Weighted cluster bounds for the extended Hubbard model of polyphenanthrene

An infinite chain of C4H2 units is modelled by one π orbital on each of the sites A, B, C, D (carbon). Each cell's bonds, with the far end's cell offset in brackets, are of four types:
  α: C–D, with t = 2.6
  β: A–B, with t = 2.4
  γ: A–C, D–B(1), with t = 2.2
  δ: B–A(1), with t = 2.2
Coordination numbers are 3 for A and B, and 2 for C and D.

  H = Σ_bonds [−t T_ij + V q_i q_j] + Σ_sites (U/2) q_i²,

with T_ij = Σ_σ (c†_iσ c_jσ + h.c.) and q_i = n_i − 1. Here V = 3 and U = 10. Energies are in eV. There are n = 7/8 electrons per site, or 7/2 per cell (the neutral chain has 4 per cell, so it is doped), and e is the ground-state energy per site. How well do clusters of 2 to 8 sites bound e from below?

Bounds are rounded outwards (lower ones down, upper ones up), and levels are rounded down unless marked “about”. Unless stated otherwise, gaps and percentages come from the printed numbers.

Single bonds. Sharing each site's terms equally among its bonds writes H − μ Σ q_i, with μ = −8.5, as a sum of two-site operators h.
  α, 1 per cell (1 = C, 2 = D): h = −2.6 T_12 + 3 q_1 q_2 + 2.5(q_1² + q_2²) + 4.25(q_1 + q_2). With N = 0 to 4 electrons the lowest levels are −0.5, −4.35, 1 − 0.2√701 ≥ −4.2953, 4.15 and 16.5.
  β, 1 per cell (1 = A, 2 = B): h = −2.4 T_12 + 3 q_1 q_2 + (5/3)(q_1² + q_2²) + (17/6)(q_1 + q_2). The levels are 2/3, −107/30, −4.6363, 2.1 and 12.
  γ, 2 per cell (1 = A, 2 = C): h = −2.2 T_12 + 3 q_1 q_2 + (5/3) q_1² + 2.5 q_2² + (17/6) q_1 + 4.25 q_2. The levels are 1/12, −3.6776, −4.0272, 3.1540 and 14.25.
  δ, 1 per cell (1 = B, 2 = A): h = −2.2 T_12 + 3 q_1 q_2 + (5/3)(q_1² + q_2²) + (17/6)(q_1 + q_2). The levels are 2/3, −101/30, −4.2365, 2.3 and 12.
A cell has ⟨Σ q_i⟩ = −0.5, so e ≥ [−4.35 − 4.6363 + 2 × (−4.0272) − 4.2365 + 8.5 × 0.5]/4 = −4.2568.

Upper bounds come from trial states. Uncorrelated sites, filled at random so as to minimize just the on-site terms, have energy 175/256. A Hartree–Fock state in a doubled cell (local spins up to 0.21, hardly any net spin) gives e ≤ −1.2262. Matrix-product states of bond dimension 16, 40 and 100 give e ≤ −1.4281, −1.5137 and −1.5371. A gap is the distance from a lower bound to −1.5371, relative to the energy 175/256 + 1.5371 ≈ 2.2207 gained over the uncorrelated sites.

Anderson's clusters. Averaging a ground state over the lattice's symmetries keeps its energy and gives equivalent terms equal means. The equivalent sites are A ~ B and C ~ D. So if a cluster operator h has the same total coefficient, for each type of term, as one cell of H − μ Σ q_i, then 4e + 0.5μ = ⟨h⟩, which is at least the lowest level λ of h over all sectors of particle number and Sᶻ. Each bound has its own best μ, and a cluster's means refer to a mixture of the lowest states of h with the right density. Several clusters (I, II, …) may share h, and then their λ add. In equal sharing, each of them counts once for every symmetric copy that it has per cell. The table gives the lower bound on e when each total is shared equally, and when the shares are optimized. Sites are named by position, so B1 is site B of cell 1.
row | sites | shape | bonds | largest sector | equal weights | optimized | gap | seconds
(a) | A0 C0 D0; A0 B0 A1; A0 B0 C0 | path; path; path | 1α 1γ; 1β 1δ; 1β 1γ | 9 | −3.0758 | −2.7223 | 53% | 0.5
(b) | B0 A1 B1 C1; A0 B0 C0 D0 | star; path | 1β 1γ 1δ; 1α 1β 1γ | 36 | −2.5950 | −2.1511 | 28% | 0.6
(c) | B0 A1 B1 C1; A0 C0 D0 B1 | star; path | 1β 1γ 1δ; 1α 2γ | 36 | −2.4591 | −2.0815 | 25% | 0.5
(d) | B0 A1 B1 C1 D1 | tree | 1α 1β 1γ 1δ | 100 | −2.2887 | −2.0031 | 21% | 0.3
(e) | A0 B0 A1 B1 C1 D1 | tree | 1α 2β 1γ 1δ | 400 | −2.4600 | −1.9915 | 20% | 1
(f) | A0 C0 D0 A1 B1 A2 | tree | 1α 1β 2γ 1δ | 400 | −2.1915 | −1.9007 | 16% | 0.9
(g) | A0 B0 C0 D0 A1 B1 C1 | 6-ring, one dangling site | 1α 2β 3γ 1δ | 1225 | −2.1487 | −1.9216 | 17% | 2
(h) | C0 D0 A1 B1 A2 B2 C2 | tree | 1α 2β 2γ 1δ | 1225 | −2.3198 | −1.9199 | 17% | 3
(i) | D0 A1 B1 C1 D1 A2 B2 C2 | 6-ring, two dangling sites | 1α 2β 4γ 1δ | 4900 | −2.1524 | −1.8887 | 16% | 10
With equal weights (e), (h) and (i) each lose to some smaller cluster. Optimized, (c) with 4 sites beats every equal-weight row. At equal size, optimized (h) beats (g) despite having fewer bonds.

Number the sites as listed, from 1. Row (c) has bonds β 23, γ 24, δ 12 in I and α 23, γ 12 34 in II. Its optimized weights, at μ = −3.21, round to
  h on I = −2.4 T_23 − 2.38 T_24 − 2.2 T_12 + 0.41 q_1² + 7.71 q_2² + 0.58 q_3² + 0.79 q_4² + 3 q_2 q_3 + 2.18 q_2 q_4 + 3 q_1 q_2 + 0.55 q_1 + 3.89 q_2 + 0.69 q_3 + 0.37 q_4.
  h on II = −2.6 T_23 − 2.02(T_12 + T_34)/2 + 1.3(q_1² + q_4²)/2 + 9.21(q_2² + q_3²)/2 + 3 q_2 q_3 + 3.82(q_1 q_2 + q_3 q_4)/2 + 1.29(q_1 + q_4)/2 + 6.05(q_2 + q_3)/2.
With 0, 1, 2, … electrons the lowest levels are about 12.17, −1.35, −5.873, −5.82, −5.874, −5.81, −5.878, 2.43, 23.17 on I; 9.99, 0.76, −3.59, −4.055, −4.058, −2.69, −0.63, 9.45, 24.67 on II. The proved minima give e ≥ [−5.8778 − 4.0585 + 3.21 × 0.5]/4 ≥ −2.0829. A separate certificate, not shown, has less rounded coefficients, and its own minima over all particle numbers give −2.0815.

Row (d) has bonds α 45, β 23, γ 24, δ 12. Its optimized weights, at μ = −3.83, round to
  h = −2.6 T_45 − 2.4 T_23 − 4.4 T_24 − 2.2 T_12 + 0.82 q_1² + 8.27 q_2² + 0.91 q_3² + 7.96 q_4² + 2.04 q_5² + 3 q_4 q_5 + 3 q_2 q_3 + 6 q_2 q_4 + 3 q_1 q_2 + 0.78 q_1 + 6 q_2 + 0.88 q_3 + 5.36 q_4 + 2.3 q_5.
The levels are about 19.68, 1.54, −7.69, −9.31, −9.926, −9.930, −9.49, −5.13, 1.28, 20.81, 50.32. The proved minimum gives e ≥ [−9.9300 + 3.83 × 0.5]/4 ≥ −2.0038. A separate certificate with less rounded coefficients gives −2.0031.

Row (e) has bonds α 56, β 12 34, γ 35, δ 23. Its optimized weights, at μ = −3.91, round to
  h = −2.6 T_56 − 0.25 T_12 − 2.15 T_34 − 4.4 T_35 − 2.2 T_23 + 1.04 q_2² + 8.14 q_3² + 0.82 q_4² + 7.93 q_5² + 2.07 q_6² + 3 q_5 q_6 − 0.03 q_1 q_2 + 3.03 q_3 q_4 + 6 q_3 q_5 + 3 q_2 q_3 + 0.06 q_1 + q_2 + 5.8 q_3 + 0.96 q_4 + 5.5 q_5 + 2.32 q_6.
The levels are about 19.36, 1.26, −7.87, −9.37, −9.881, −9.921, −9.921, −9.59, −8.87, −4.53, 1.84, 21.33, 50.64. The proved minimum gives e ≥ [−9.9214 + 3.91 × 0.5]/4 = −1.9916. A separate certificate with less rounded coefficients gives −1.9915.

Row (f) has bonds α 23, β 45, γ 12 35, δ 56. In its certificate, at μ = −3.34, h is the sum over rows of the coefficient times the average of the operators.
operators | equal share | mean at equal shares (uncertified) | optimized coefficient, rounded
T_ij on γ bonds, total −4.4:
  T_12 | 1/2 | 1.40 | −0.86
  T_35 | 1/2 | 0.71 | −3.54
q_i² on A and B, total 10:
  q_1² | 1/4 | 0.34 | 0.36
  q_4² | 1/4 | 0.44 | 1.05
  q_5² | 1/4 | 0.49 | 7.65
  q_6² | 1/4 | 0.42 | 0.94
q_i² on C and D, total 10:
  q_2² | 1/2 | 0.35 | 3.85
  q_3² | 1/2 | 0.35 | 6.15
q_i q_j on γ bonds, total 6:
  q_1 q_2 | 1/2 | −0.21 | 1.18
  q_3 q_5 | 1/2 | −0.16 | 4.82
q_i on A and B, total 6.68:
  q_1 | 1/4 | −0.12 | 0.23
  q_4 | 1/4 | −0.27 | 0.91
  q_5 | 1/4 | 0.14 | 4.78
  q_6 | 1/4 | −0.28 | 0.76
q_i on C and D, total 6.68:
  q_2 | 1/2 | −0.03 | 2.68
  q_3 | 1/2 | −0.20 | 4
The terms that leave no choice add −2.6 T_23 − 2.4 T_45 − 2.2 T_56 + 3 q_2 q_3 + 3 q_4 q_5 + 3 q_5 q_6.
The levels are about 21.64, 5.07, −4.12, −7.72, −9.269, −9.276, −9.275, −8.65, −8.08, −2.88, 6.05, 22.83, 48.36. The proved minimum gives e ≥ [−9.2765 + 3.34 × 0.5]/4 ≥ −1.9017. A separate certificate with less rounded coefficients gives −1.9007. Equal weights let ⟨T_12⟩ exceed ⟨T_35⟩ by 0.69, and the optimum brings both to about 0.95.

Reweighting (f) gains 0.2908, or 44% of its gap at equal weights. By the unrounded bounds of separate runs, reweighting only T_ij gives 26% of that gain, only q_i gives 19%, only q_i² gives 12% and only q_i q_j gives 1%. Reweighting all but T_ij gives 73%, all but q_i gives 51%, all but q_i² gives 50% and all but q_i q_j gives 97%.

The gap 0.3636 of (f) splits among the terms of H by the difference of their uncertified means:
term | coefficient per site | mean in the bound | in the best trial state | part of the gap
T_ij on α bonds | −0.65 | 1.34503 | 1.12521 | 0.143
T_ij on β bonds | −0.6 | 1.14547 | 1.02198 | 0.074
T_ij on γ bonds | −1.1 | 0.95061 | 1.05783 | −0.118
T_ij on δ bonds | −0.55 | 1.07447 | 0.68242 | 0.216
q_i² on A and B | 2.5 | 0.39460 | 0.36860 | −0.065
q_i² on C and D | 2.5 | 0.33837 | 0.34196 | 0.009
q_i q_j on α bonds | 0.75 | −0.16837 | −0.12504 | 0.032
q_i q_j on β bonds | 0.75 | −0.15619 | −0.12742 | 0.022
q_i q_j on γ bonds | 1.5 | −0.12190 | −0.12057 | 0.002
q_i q_j on δ bonds | 0.75 | −0.14481 | −0.07975 | 0.049

Result: −1.8887 ≤ e ≤ −1.5371 eV, a gap of 16%. The lower bound comes from row (i), by a separate certificate that is not shown. The best mean-field energy found, −1.2262, is too high by 0.3109 to 0.6625.